Order of two Bloch levels at Γ in a simple cubic lattice with space group P4̄3n

A particle in the infinite continuum has H = −∇² + V, with

V = −0.6 C₁ + 0.6 C₂ + C₃
C₁ = cos 2x + cos 2y + cos 2z
C₂ = cos 2x cos y − cos 2x cos z + cyclic
C₃ = sin 2x sin y sin z + cyclic

Lengths are in units of a/2π and energies of (2πħ/a)²/2m, for a cube of side a. Reciprocal vectors G = (h, j, l) have integer entries, and |G|² = h² + j² + l².

At Bloch vector k = (0, 0, 0), sector A is even under (x, y, z) → (−y + π, x + π, −z + π), and odd under (−y + π, −x + π, z + π). Sector B is odd under (−y + π, −x + π, z + π), (z + π, y + π, x + π) and (−z + π, y + π, −x + π). Bound their lowest levels, E_A and E_B, and Δ = E_B − E_A. “+ cyclic” adds the two images, under x → y → z → x, of all the terms before it in its sum.

Bounds are rounded outwards (lower ones down, upper ones up), and each term in a sum's upper bound is rounded up. Percentages, and bounds on Δ for this V, come from the printed numbers.

Term by term V ≥ −(0.6×3 + 0.6×6 + 1×3) = −8.4, and subdividing the cell proves V ≥ v = −3.01.

Sector A has symmetrized waves of kinetic energy 1, 2, 3, …, of which eleven are needed.

function | kinetic energy t | mean square
f₁ = sin z | 1 | 1/2
f₂ = cos x sin z − cos y sin z | 2 | 1/2
f₃ = sin x sin y cos z | 3 | 1/8
f₄ = sin 2x sin y + sin x sin 2y | 5 | 1/2
f₅ = cos 2x sin z + cos 2y sin z | 5 | 1/2
f₆ = cos 2x cos y sin z − cos x cos 2y sin z | 6 | 1/4
f₇ = cos 2x sin 2z − cos 2y sin 2z | 8 | 1/2
f₈ = sin 2x sin y cos 2z + sin x sin 2y cos 2z | 9 | 1/4
f₉ = sin 3z | 9 | 1/2
f₁₀ = cos x sin 3z − cos y sin 3z | 10 | 1/2
f₁₁ = sin x sin y cos 3z | 11 | 1/8

C₁f₁ = −(1/2) f₁ + f₅ + (1/2) f₉
C₂f₁ = −(1/2) f₂ + f₆ − (1/2) f₇ + (1/2) f₁₀
C₃f₁ = (1/2) f₃ + (1/2) f₄ − (1/2) f₈ − (1/2) f₁₁
Vf₁ = 0.3 f₁ − 0.3 f₂ + 0.5 f₃ + 0.5 f₄ − 0.6 f₅ + 0.6 f₆ − 0.3 f₇ − 0.5 f₈ − 0.3 f₉ + 0.3 f₁₀ − 0.5 f₁₁

So f₁ has energy θ = 1 + 0.3 = 1.3, and squared couplings (after normalization) w₂ = 0.3² = 0.09, w₃ = 0.5²/4 = 0.0625, w₄ = 0.5² = 0.25, w₅ = 0.6² = 0.36, w₆ = 0.6²/2 = 0.18, w₇ = 0.3² = 0.09, w₈ = 0.5²/2 = 0.125, w₉ = 0.3² = 0.09, w₁₀ = 0.3² = 0.09 and w₁₁ = 0.5²/4 = 0.0625. W = V − v is nonnegative with mean 3.31 in f₁, so Cauchy–Schwarz gives W ≥ |Wf₁⟩⟨Wf₁|/⟨f₁, Wf₁⟩ (Aronszajn). This rank-one term lifts the lowest level of −∇² + v from −2.01 to at least E, for any E between that and the next level, −1.01, at which Σ w/(t + v − E) ≤ 3.31²/(E + 2.01) − 3.31. At E = −1.03 the left side is 0.09/0.02 + 0.0625/1.02 + 0.61/3.02 + 0.18/4.02 + 0.09/6.02 + 0.215/7.02 + 0.09/8.02 + 0.0625/9.02 ≤ 4.500 + 0.062 + 0.202 + 0.045 + 0.015 + 0.031 + 0.012 + 0.007 = 4.874 and the right is at least 7.869, so E_A ≥ −1.03. V averages 0 in f₂, so f₁ + u f₂ has energy (1.3 − 0.6 u + 2 u²)/(1 + u²), and u = 0.37 gives E_A ≤ 1.19.

Sector B starts at t = 1, 3, 3, …, of which seven are needed.

function | t | mean square
g₁ = cos x + cos y + cos z | 1 | 3/2
g₂ = sin x sin y sin z | 3 | 1/8
g₃ = cos 2x cos y + cos 2x cos z + cyclic | 5 | 3/2
g₄ = cos 3x + cos 3y + cos 3z | 9 | 3/2
g₅ = sin 2x sin 2y sin z + cyclic | 9 | 3/8
g₆ = cos 3x cos y − cos 3x cos z + cyclic | 10 | 3/2
g₇ = sin 3x sin y sin z + cyclic | 11 | 3/8

C₁g₁ = (1/2) g₁ + g₃ + (1/2) g₄
C₂g₁ = (1/2) g₆
C₃g₁ = (3/2) g₂ + g₅ + (1/2) g₇
Vg₁ = −0.3 g₁ + 1.5 g₂ − 0.6 g₃ − 0.3 g₄ + g₅ + 0.3 g₆ + 0.5 g₇

Here θ = 1 − 0.3 = 0.7, and w₂ = 1.5²/12 = 0.1875, w₃ = 0.6² = 0.36, w₄ = 0.3² = 0.09, w₅ = 1²/4 = 0.25, w₆ = 0.3² = 0.09 and w₇ = 0.5²/4 = 0.0625. Now W has mean 2.71, and E = −0.19 lies between −2.01 and −0.01. The sum is 0.1875/0.18 + 0.36/2.18 + 0.34/6.18 + 0.09/7.18 + 0.0625/8.18 ≤ 1.042 + 0.166 + 0.056 + 0.013 + 0.008 = 1.285, against 2.71²/1.82 − 2.71 ≥ 1.325, so E_B ≥ −0.19. V averages 0.9 in g₂, so g₁ + u g₂ has energy (0.7 + 0.25 u + 0.325 u²)/(1 + (1/12) u²), and u = −0.46 gives E_B ≤ 0.65.

So far −1.38 ≤ Δ ≤ 1.68, which leaves the order open. Now let P project on a sector's n functions of least kinetic energy, listed above or not. Ritz's upper bound ignores the rest. Schur's lower bound keeps the couplings to them, but lowers V to −3.01 among them. Aronszajn's lowers W = V + 3.01 ≥ 0 to WP(PWP)⁻¹PW, and also bounds the second level, which Temple's inequality needs.

sector | n | Ritz (upper) | Schur | Aronszajn | Temple | (upper − best lower)/splitting | time
A | 1 | 1.30 | −1.06 | −1.03 | no bound | 725% | 5 ms
A | 4 | 1.14 | 0.46 | 0.57 | −4.26 | 177% | 5 ms
A | 9 | 0.893 | 0.816 | 0.820 | 0.242 | 23% | 6 ms
A | 22 | 0.8463 | 0.8402 | 0.8405 | 0.7566 | 1.8% | 8 ms
A | 54 | 0.84158 | 0.84145 | 0.84145 | 0.83824 | 0.040% | 15 ms
A | 125 | 0.84146679 | 0.84146606 | 0.84146606 | 0.84143120 | 0.00023% | 44 ms
B | 1 | 0.70 | −0.27 | −0.19 | no bound | 277% | 5 ms
B | 3 | 0.65 | 0.37 | 0.40 | 0.05 | 78% | 5 ms
B | 7 | 0.540 | 0.511 | 0.512 | 0.400 | 8.7% | 5 ms
B | 16 | 0.52064 | 0.52017 | 0.52018 | 0.51525 | 0.14% | 5 ms
B | 39 | 0.52025294 | 0.52025228 | 0.52025228 | 0.52023775 | 0.00021% | 9 ms

Hence −0.32121451 ≤ Δ ≤ −0.32121312, and B is lower. Among all the levels at this k (uncertified), E_A is shared by bands 5 to 7 and E_B is band 4.

First-order perturbation theory gives Δ = −0.6. Second order gives 1.3 − 0.09/1 − 0.0625/2 − 0.61/4 − 0.18/5 − 0.09/7 − 0.215/8 − 0.09/9 − 0.0625/10 ≈ 0.9343 for A, which is provably too high, by about 29% of |Δ|. For B it gives 0.7 − 0.1875/2 − 0.36/4 − 0.34/8 − 0.09/9 − 0.0625/10 ≈ 0.4575, which is provably too low, by about 20% of |Δ|.

By Hellmann–Feynman, ⟨C⟩ is a level's slope in that term's amplitude. The means in the converged states are uncertified, and the last column is proved.

term | mean in f₁ | in state A | in g₁ | in state B | Δ without the term
C₁ | −1/2 | 0.04 | 1/2 | 0.76 | [0.119, 0.120]
C₂ | 0 | −0.99 | 0 | −0.03 | [−0.581, −0.580]
C₃ | 0 | −0.10 | 0 | −0.14 | [−0.299, −0.298]

Removing C₁ reverses the order.